Example 1. Bounds on the energy as Sc–C4 changes: Sc(CO)₂⁺ (triplet), in the valence orbitals of 6-31G

Sc(CO)₂⁺, linear at the metal. Its nuclei are fixed at these points, in Å:
Sc 0 0 0
C2 0 0 2.02
O3 0 0 3.17
C4 0 0 −2.02
O5 0 0 −3.17
We keep 22 electrons in 22 localized ROHF/6-31G valence orbitals of the triplet, freeze 26 core electrons and leave out everything beyond the span of the intrinsic atomic orbitals (built on a minimal ANO-RCC basis, with no 4p shell on Sc). They are 10 filled, 2 half filled and 10 empty valence. We vary Sc–C4, and find the orbitals anew at each point.

At each point H is the Hamiltonian in those orbitals, defined by its integrals rounded to doubles, and E₀ is its lowest triplet energy, in this finite basis and not the continuum. Energies are in millihartree, measured from −984.76052 hartree. Hartree–Fock means the solution that our iterations reach, which need not be the lowest. Bounds are proved, rounding errors included, and other numbers are only computed. The bounds are rounded outwards, and the windows between them come from the printed numbers. A solve can stop short of its optimum, usually by under 0.1 millihartree, so two solves of the same program can differ slightly.

A lower bound L comes from a semidefinite program that writes H − L as a sum of squares, plus terms that vanish at this electron number and spin. The P, Q and G conditions supply the squares O†O in which O is a sum of terms a_p a_q (P), of terms a†_p a†_q (Q), or of terms a†_p a_q and a constant (G). The T2′ condition supplies (C + u)†(C + u) + (C + v)(C + v)†, whose three-body parts cancel. Here C is a sum of cubic terms a†_p a_q a_r, and u and v are sums of single annihilators. We take the state with S_z = S, and use the terms of T2′ that change S_z by ½. The dual program minimizes the energy over one- and two-electron density matrices that give the vanishing terms a zero mean and no allowed square a negative one. No real state need have these relaxed density matrices. A square's mean is a quadratic form in its coefficients, so each condition says that this form's matrix has no negative eigenvalue. To write it, we normal-order the terms with respect to Hartree–Fock, and count distinct products of spin-orbital operators as orthonormal.

In the tables of lower bounds, each row adds its own conditions to P, Q and G. Some rows restrict the index triples pqr of C, but not u and v. Occupied means filled or half filled in Hartree–Fock. Before the bound comes the lowest eigenvalue of the added matrix at the relaxed density matrices of P, Q and G, in thousandths. A negative eigenvalue is a violation, and any above −0.05 is shown as 0. The charge is the net charge of C4 and O5, from intrinsic atomic orbitals (built on a minimal ANO-RCC basis, with no 4p shell on Sc), with each outer orbital counted on its own atom.

Upper bounds come from selected-CI trial states of up to about a million determinants. For each state we try two or more choices of orbitals and starting point, suggested by a rough solve with T2′ in full, and keep the most promising. The number in brackets after each upper bound is the state's second-order perturbation correction, which estimates how far the bound is from the truth, unless the search has missed a lower state. Where a second-order correction has too many terms to sum, we estimate it from a random sample of them. After the rough solve, each solve starts near the trial state's density matrices or from an earlier solution, so a relaxed value that hardly affects the lower bound can stay too close to the trial state's.

To gauge the correlation, we look at some of the strongest pair excitations, which move both electrons of a filled orbital i to an empty one a. Each couples to Hartree–Fock by K = (ia|ia) and lies Δ above it, so mixing in that one alone changes the energy by Δ/2 − √(Δ²/4 + K²). We also test some standard approximations, for the same H, against the bounds, and round them towards the bounds. The Hartree–Fock and coupled-cluster equations have several solutions, and we give the ones that our iterations reach. Our Hartree–Fock solution need not be the lowest, and the approximations' errors depend on it. A leading U means that the method starts from unrestricted Hartree–Fock. Such a method mixes spins, so it may describe a lower state of another spin. We seek an unrestricted Hartree–Fock solution from ten random starts, go on with the most promising, and give it wherever it converges to more than 0.1 below the restricted one. We discard a search that doesn't converge, even if it has already gone far lower.

At 2.02 Å.
Hartree–Fock gives 0.0. Our unrestricted search doesn't converge to a solution more than 0.1 lower here, so we discard it, however low it has gone.
Pair excitations: πx(C4–O5) → πx*(C4–O5) has K = 160 and Δ = 953, which give −26.1; πy(C4–O5) → πy*(C4–O5) has K = 131 and Δ = 1125, which give −15.1.
Approximations: MP2 −264.8, CCSD −270.5, CCSD(T) −283.6.
The trial state has the natural occupations …, 1.95, 1.94, 0.99, 0.99, 0.08, 0.08, … and the charge 0.00, and gives E₀ ≤ −285.4 (−2.6).
conditions | T2′ triples | lowest eigenvalue | E₀ ≥ | window | relaxed charge
P, Q and G alone | 0 | – | −373.9 | 88.5 | 0.03
T2′ with q or r occupied | 8448 | −78.7 | −310.8 | 25.4 | −0.01
T2′ in full | 10648 | −85.2 | −295.0 | 9.6 | 0.01
Too high: MP2 by at least 20.6, CCSD by at least 14.9 and CCSD(T) by at least 1.8.

At 2.30 Å, where the nuclei that differ from the full geometry above are at C4 0 0 −2.3; O5 0 0 −3.45.
Hartree–Fock gives −29.9, and unrestricted −30.7 with ⟨S²⟩ = 2.01.
Pair excitations: πx(C2–O3) → πx*(C2–O3) has K = 160 and Δ = 947, which give −26.3; πx(C4–O5) → πx*(C4–O5) has K = 156 and Δ = 970, which give −24.5.
Approximations: MP2 −290.8, CCSD −297.4, CCSD(T) −310.4, UMP2 −290.3, UCCSD −297.4, UCCSD(T) −310.3.
The trial state has the natural occupations …, 1.94, 1.93, 0.98, 0.98, 0.08, 0.07, … and the charge 0.15, and gives E₀ ≤ −312.2 (−0.32).
conditions | T2′ triples | lowest eigenvalue | E₀ ≥ | window | relaxed charge
P, Q and G alone | 0 | – | −389.6 | 77.4 | 0.09
T2′ with q or r occupied | 8448 | −80.7 | −330.5 | 18.3 | 0.08
T2′ in full | 10648 | −89.0 | −317.7 | 5.5 | 0.13
Too high: MP2 by at least 21.4, CCSD by at least 14.8, CCSD(T) by at least 1.8, UMP2 by at least 21.9, UCCSD by at least 14.8 and UCCSD(T) by at least 1.9.

At 2.70 Å, where the nuclei that differ from the full geometry above are at C4 0 0 −2.7; O5 0 0 −3.85.
Hartree–Fock gives −36.9, and unrestricted −37.8 with ⟨S²⟩ = 2.01.
Pair excitations: πx(C2–O3) → πx*(C2–O3) has K = 161 and Δ = 944, which give −26.7; πx(C4–O5) → πx*(C4–O5) has K = 153 and Δ = 983, which give −23.3.
Approximations: MP2 −293.3, CCSD −301.2, CCSD(T) −314.3, UMP2 −292.7, UCCSD −301.3, UCCSD(T) −314.2.
The trial state has the natural occupations …, 1.94, 1.93, 0.98, 0.98, 0.08, 0.07, … and the charge 0.11, and gives E₀ ≤ −316.1 (−0.25).
conditions | T2′ triples | lowest eigenvalue | E₀ ≥ | window | relaxed charge
P, Q and G alone | 0 | – | −384.5 | 68.4 | 0.10
T2′ with q or r occupied | 8448 | −76.7 | −330.7 | 14.6 | 0.10
T2′ in full | 10648 | −85.5 | −320.7 | 4.6 | 0.11
Too high: MP2 by at least 22.8, CCSD by at least 14.9, CCSD(T) by at least 1.8, UMP2 by at least 23.4, UCCSD by at least 14.8 and UCCSD(T) by at least 1.9.

At 3.20 Å, where the nuclei that differ from the full geometry above are at C4 0 0 −3.2; O5 0 0 −4.35.
Hartree–Fock gives −31.3, and unrestricted −32.1 with ⟨S²⟩ = 2.01.
Pair excitations: πx(C2–O3) → πx*(C2–O3) has K = 161 and Δ = 944, which give −26.7; πx(C4–O5) → πx*(C4–O5) has K = 150 and Δ = 998, which give −22.1.
Approximations: MP2 −284.7, CCSD −293.2, CCSD(T) −306.4, UMP2 −284.1, UCCSD −293.2, UCCSD(T) −306.3.
The trial state has the natural occupations …, 1.94, 1.93, 0.98, 0.98, 0.08, 0.07, … and the charge 0.06, and gives E₀ ≤ −308.3 (−0.20).
conditions | T2′ triples | lowest eigenvalue | E₀ ≥ | window | relaxed charge
P, Q and G alone | 0 | – | −371.3 | 63.0 | 0.08
T2′ with q or r occupied | 8448 | −72.8 | −321.6 | 13.3 | 0.06
T2′ in full | 10648 | −81.6 | −312.4 | 4.1 | 0.06
Too high: MP2 by at least 23.6, CCSD by at least 15.1, CCSD(T) by at least 1.9, UMP2 by at least 24.2, UCCSD by at least 15.1 and UCCSD(T) by at least 2.0.

At 3.75 Å, where the nuclei that differ from the full geometry above are at C4 0 0 −3.75; O5 0 0 −4.9.
Hartree–Fock gives −25.9, and unrestricted −26.6 with ⟨S²⟩ = 2.01.
Pair excitations: πx(C2–O3) → πx*(C2–O3) has K = 161 and Δ = 944, which give −26.7; πx(C4–O5) → πx*(C4–O5) has K = 148 and Δ = 1011, which give −21.2.
Approximations: MP2 −277.0, CCSD −285.7, CCSD(T) −299.1, UMP2 −276.4, UCCSD −285.8, UCCSD(T) −298.9.
The trial state has the natural occupations …, 1.94, 1.93, 0.98, 0.98, 0.08, 0.07, … and the charge 0.02, and gives E₀ ≤ −300.9 (−0.15).
conditions | T2′ triples | lowest eigenvalue | E₀ ≥ | window | relaxed charge
P, Q and G alone | 0 | – | −360.8 | 59.9 | 0.07
T2′ with q or r occupied | 8448 | −67.7 | −313.4 | 12.5 | 0.03
T2′ in full | 10648 | −75.5 | −304.7 | 3.8 | 0.02
Too high: MP2 by at least 23.9, CCSD by at least 15.2, CCSD(T) by at least 1.8, UMP2 by at least 24.5, UCCSD by at least 15.1 and UCCSD(T) by at least 2.0.

At 4.55 Å, where the nuclei that differ from the full geometry above are at C4 0 0 −4.55; O5 0 0 −5.7.
Hartree–Fock gives −22.7, and unrestricted −23.3 with ⟨S²⟩ = 2.01.
Pair excitations: πx(C2–O3) → πx*(C2–O3) has K = 161 and Δ = 943, which give −26.7; πx(C4–O5) → πx*(C4–O5) has K = 146 and Δ = 1023, which give −20.4.
Approximations: MP2 −271.8, CCSD −280.6, CCSD(T) −294.0, UMP2 −271.2, UCCSD −280.7, UCCSD(T) −293.9.
The trial state has the natural occupations …, 1.95, 1.93, 0.98, 0.98, 0.08, 0.07, … and the charge 0.00, and gives E₀ ≤ −295.8 (−0.13).
conditions | T2′ triples | lowest eigenvalue | E₀ ≥ | window | relaxed charge
P, Q and G alone | 0 | – | −353.9 | 58.1 | 0.06
T2′ with q or r occupied | 8448 | −62.1 | −307.7 | 11.9 | 0.01
T2′ in full | 10648 | −69.0 | −299.2 | 3.4 | 0.01
Too high: MP2 by at least 24.0, CCSD by at least 15.2, CCSD(T) by at least 1.8, UMP2 by at least 24.6, UCCSD by at least 15.1 and UCCSD(T) by at least 1.9.

The best bounds put the energy relative to 2.02 Å in these intervals.
point | at least | at most
2.30 Å | −32.3 | −17.2
2.70 Å | −35.3 | −21.1
3.20 Å | −27.0 | −13.3
3.75 Å | −19.3 | −5.9
4.55 Å | −13.8 | −0.8
They prove that the lowest of these points is 2.30 Å or 2.70 Å, but don't decide which.

Example 2. Bounds on the energy as H1–C2 minus H1–O changes: NC···H···OCH₃ with H1 1.07 Å from C2 and 2.25 Å from O (doublet), in the valence orbitals of 6-31G

The definitions and methods carry over from above, with every symbol now referring to this example.

The reacting complex NC···H···OCH₃, with H1 1.07 Å from C2 and 2.25 Å from O, in a straight line. Its nuclei are fixed at these points, in Å:
H1 0.274 0.746 0
C2 0.058 1.794 0
N −0.172 2.908 0
O 0.729 −1.457 0
C5 −0.48 −2.176 0
H6 −0.213 −3.231 0
H7 −1.079 −1.961 0.892
H8 −1.079 −1.961 −0.892
We keep 23 electrons in 20 localized ROHF/6-31G valence orbitals of the doublet, freeze 8 core electrons and leave out everything beyond the span of the intrinsic atomic orbitals (built on a minimal ANO-RCC basis). They are 11 filled, 1 half filled and 8 empty valence. We vary H1–C2 minus H1–O, and find the orbitals anew at each point.

At each point H is the Hamiltonian in those orbitals, defined by its integrals rounded to doubles, and E₀ is its lowest doublet energy, in this finite basis and not the continuum. Energies are in millihartree, measured from −207.20752 hartree.

The T1 condition supplies C†C + CC† with C a sum of terms a_p a_q a_r. We take the state with S_z = S, and call cubic terms doublet or quartet as they change S_z by ½ or 3/2. The quartet part of T2′ has no u or v, so it is plain T2.

In the tables of lower bounds, each row adds its own conditions to P, Q and G. T2′ there means its doublet part.

Our Hartree–Fock solution need not be the lowest, and the approximations' errors depend on it.

At −1.18 Å.
Hartree–Fock gives 0.0, and unrestricted −1.2 with ⟨S²⟩ = 0.75.
Pair excitations: πz(C2–N) → πz*(C2–N) has K = 160 and Δ = 840, which give −29.4; σ(O–C5) → σ*(O–C5) has K = 180 and Δ = 2026, which give −15.9.
Approximations: MP2 −204.6, CCSD −238.7, CCSD(T) −240.4, UMP2 −205.0, UCCSD −238.7, UCCSD(T) −240.4.
The trial state has the natural occupations …, 1.93, 1.93, 1.00, 0.07, 0.07, …, and gives E₀ ≤ −242.2 (−0.10).
conditions | T2′ triples | lowest eigenvalue | E₀ ≥ | window
P, Q and G alone | 0 | – | −300.0 | 57.8
T2 quartet | – | −11.1 | −279.9 | 37.7
T2′ with a repeated index | 1160 | −15.9 | −282.6 | 40.4
T2′ with p empty and q and r occupied, or the reverse | 1920 | −13.9 | −278.1 | 35.9
T2′ with q or r occupied | 6720 | −26.6 | −247.7 | 5.5
T2′ in full | 8000 | −32.5 | −244.3 | 2.1
Too high: MP2 by at least 37.6, CCSD by at least 3.5, CCSD(T) by at least 1.8, UMP2 by at least 37.2, UCCSD by at least 3.5 and UCCSD(T) by at least 1.8.

At −0.56 Å, where the nuclei that differ from the full geometry above are at H1 0.393 0.169 0; C2 0.171 1.246 0; N −0.059 2.36 0.
Hartree–Fock gives 9.8, and unrestricted 8.4 with ⟨S²⟩ = 0.76.
Pair excitations: π(C2–N) → π*(C2–N) has K = 160 and Δ = 843, which give −29.3; σ(O–C5) → σ*(O–C5) has K = 180 and Δ = 2031, which give −15.8.
Approximations: MP2 −196.6, CCSD −230.7, CCSD(T) −232.5, UMP2 −196.8, UCCSD −230.7, UCCSD(T) −232.5.
The trial state has the natural occupations …, 1.93, 1.93, 1.00, 0.07, 0.07, …, and gives E₀ ≤ −234.2 (−0.17).
conditions | T2′ triples | lowest eigenvalue | E₀ ≥ | window
P, Q and G alone | 0 | – | −298.8 | 64.6
T2 quartet | – | −11.8 | −277.0 | 42.8
T2′ with a repeated index | 1160 | −15.6 | −280.3 | 46.1
T2′ with p empty and q and r occupied, or the reverse | 1920 | −14.7 | −276.0 | 41.8
T2′ with q or r occupied | 6720 | −31.1 | −240.8 | 6.6
T2′ in full | 8000 | −35.4 | −237.0 | 2.8
Too high: MP2 by at least 37.6, CCSD by at least 3.5, CCSD(T) by at least 1.7, UMP2 by at least 37.4, UCCSD by at least 3.5 and UCCSD(T) by at least 1.7.

At −0.18 Å, where the nuclei that differ from the full geometry above are at H1 0.454 −0.125 0; C2 0.216 1.031 0; N −0.014 2.145 0.
Hartree–Fock gives 36.1, and unrestricted 33.7 with ⟨S²⟩ = 0.78.
Pair excitations: π(C2–N) → π*(C2–N) has K = 160 and Δ = 846, which give −29.2; σ(O–C5) → σ*(O–C5) has K = 179 and Δ = 2035, which give −15.6.
Approximations: MP2 −173.8, CCSD −208.5, CCSD(T) −210.7, UMP2 −172.6, UCCSD −208.6, UCCSD(T) −210.7.
The trial state has the natural occupations …, 1.93, 1.93, 1.01, 0.07, 0.07, …, and gives E₀ ≤ −212.4 (−0.25).
conditions | T2′ triples | lowest eigenvalue | E₀ ≥ | window
P, Q and G alone | 0 | – | −284.2 | 71.8
T2 quartet | – | −13.3 | −260.4 | 48.0
T2′ with a repeated index | 1160 | −17.2 | −264.4 | 52.0
T2′ with p empty and q and r occupied, or the reverse | 1920 | −16.3 | −261.3 | 48.9
T2′ with q or r occupied | 6720 | −34.4 | −219.8 | 7.4
T2′ in full | 8000 | −39.2 | −215.6 | 3.2
Too high: MP2 by at least 38.6, CCSD by at least 3.9, CCSD(T) by at least 1.7, UMP2 by at least 39.8, UCCSD by at least 3.8 and UCCSD(T) by at least 1.7.

At 0.10 Å, where the nuclei that differ from the full geometry above are at H1 0.488 −0.292 0; C2 0.228 0.972 0; N −0.003 2.086 0.
Hartree–Fock gives 67.7, and unrestricted 62.4 with ⟨S²⟩ = 0.83.
Pair excitations: π(C2–N) → π*(C2–N) has K = 159 and Δ = 849, which give −28.8; σ(O–C5) → σ*(O–C5) has K = 178 and Δ = 2037, which give −15.4.
Approximations: MP2 −147.4, CCSD −184.2, CCSD(T) −186.9, UMP2 −143.5, UCCSD −184.5, UCCSD(T) −186.9.
The trial state has the natural occupations …, 1.93, 1.93, 1.01, 0.07, 0.07, …, and gives E₀ ≤ −188.8 (−0.34).
conditions | T2′ triples | lowest eigenvalue | E₀ ≥ | window
P, Q and G alone | 0 | – | −267.8 | 79.0
T2 quartet | – | −16.5 | −241.5 | 52.7
T2′ with a repeated index | 1160 | −18.9 | −246.6 | 57.8
T2′ with p empty and q and r occupied, or the reverse | 1920 | −17.9 | −245.3 | 56.5
T2′ with q or r occupied | 6720 | −37.3 | −197.2 | 8.4
T2′ in full | 8000 | −44.6 | −192.7 | 3.9
Too high: MP2 by at least 41.4, CCSD by at least 4.6, CCSD(T) by at least 1.9, UMP2 by at least 45.3, UCCSD by at least 4.3 and UCCSD(T) by at least 1.9.

At 0.38 Å, where the nuclei that differ from the full geometry above are at H1 0.511 −0.399 0; C2 0.216 1.03 0; N −0.014 2.145 0.
Hartree–Fock gives 100.4, and unrestricted 88.1 with ⟨S²⟩ = 0.95.
Pair excitations: π(C2–N) → π*(C2–N) has K = 159 and Δ = 849, which give −28.8; σ(O–C5) → σ*(O–C5) has K = 177 and Δ = 2028, which give −15.3.
Approximations: MP2 −124.0, CCSD −164.6, CCSD(T) −168.1, UMP2 −114.5, UCCSD −165.5, UCCSD(T) −168.2.
The trial state has the natural occupations …, 1.93, 1.93, 1.02, 0.08, 0.08, …, and gives E₀ ≤ −170.3 (−0.48).
conditions | T2′ triples | lowest eigenvalue | E₀ ≥ | window
P, Q and G alone | 0 | – | −255.9 | 85.6
T2 quartet | – | −23.1 | −226.7 | 56.4
T2′ with a repeated index | 1160 | −20.6 | −234.2 | 63.9
T2′ with p empty and q and r occupied, or the reverse | 1920 | −18.6 | −234.3 | 64.0
T2′ with q or r occupied | 6720 | −40.2 | −180.9 | 10.6
T2′ in full | 8000 | −50.8 | −175.6 | 5.3
Too high: MP2 by at least 46.3, CCSD by at least 5.7, CCSD(T) by at least 2.2, UMP2 by at least 55.8, UCCSD by at least 4.8 and UCCSD(T) by at least 2.1.

At 0.75 Å, where the nuclei that differ from the full geometry above are at H1 0.524 −0.468 0; C2 0.168 1.255 0; N −0.062 2.37 0.
Hartree–Fock gives 97.8, and unrestricted 81.1 with ⟨S²⟩ = 1.09.
Pair excitations: πz(C2–N) → πz*(C2–N) has K = 162 and Δ = 837, which give −30.3; σ(H1–O) → σ*(H1–O) has K = 181 and Δ = 2078, which give −15.6.
Approximations: MP2 −131.2, CCSD −172.1, CCSD(T) −174.5, UMP2 −106.0, UCCSD −173.0, UCCSD(T) −174.6.
The trial state has the natural occupations …, 1.92, 1.92, 1.03, 0.09, 0.09, …, and gives E₀ ≤ −177.0 (−0.30).
conditions | T2′ triples | lowest eigenvalue | E₀ ≥ | window
P, Q and G alone | 0 | – | −249.8 | 72.8
T2 quartet | – | −23.6 | −222.8 | 45.8
T2′ with a repeated index | 1160 | −21.9 | −227.9 | 50.9
T2′ with p empty and q and r occupied, or the reverse | 1920 | −17.1 | −228.8 | 51.8
T2′ with q or r occupied | 6720 | −37.5 | −184.1 | 7.1
T2′ in full | 8000 | −50.7 | −180.4 | 3.4
Too high: MP2 by at least 45.8, CCSD by at least 4.9, CCSD(T) by at least 2.5, UMP2 by at least 71.0, UCCSD by at least 4.0 and UCCSD(T) by at least 2.4.

At 1.38 Å, where the nuclei that differ from the full geometry above are at H1 0.534 −0.507 0.
Hartree–Fock gives 85.2, and unrestricted 69.3 with ⟨S²⟩ = 1.09.
Pair excitations: πz(C2–N) → πz*(C2–N) has K = 162 and Δ = 840, which give −30.2; σ(H1–O) → σ*(H1–O) has K = 187 and Δ = 2077, which give −16.7.
Approximations: MP2 −137.5, CCSD −178.8, CCSD(T) −180.8, UMP2 −112.9, UCCSD −179.9, UCCSD(T) −181.1.
The trial state has the natural occupations …, 1.92, 1.92, 1.03, 0.09, 0.09, …, and gives E₀ ≤ −183.5 (−0.18).
conditions | T2′ triples | lowest eigenvalue | E₀ ≥ | window
P, Q and G alone | 0 | – | −244.8 | 61.3
T2 quartet | – | −24.3 | −221.9 | 38.4
T2′ with a repeated index | 1160 | −19.3 | −225.5 | 42.0
T2′ with p empty and q and r occupied, or the reverse | 1920 | −15.2 | −223.9 | 40.4
T2′ with q or r occupied | 6720 | −33.7 | −188.8 | 5.3
T2′ in full | 8000 | −44.7 | −185.9 | 2.4
Too high: MP2 by at least 46.0, CCSD by at least 4.7, CCSD(T) by at least 2.7, UMP2 by at least 70.6, UCCSD by at least 3.6 and UCCSD(T) by at least 2.4.

The best bounds put the energy relative to −1.18 Å in these intervals.
point | at least | at most
−0.56 Å | 5.2 | 10.1
−0.18 Å | 26.6 | 31.9
0.10 Å | 49.5 | 55.5
0.38 Å | 66.6 | 74.0
0.75 Å | 61.8 | 67.3
1.38 Å | 56.3 | 60.8
They prove that −1.18 Å is the lowest of these points. They also prove a barrier along this path, since 0.38 Å lies above a point on each side of it. Another path may be lower.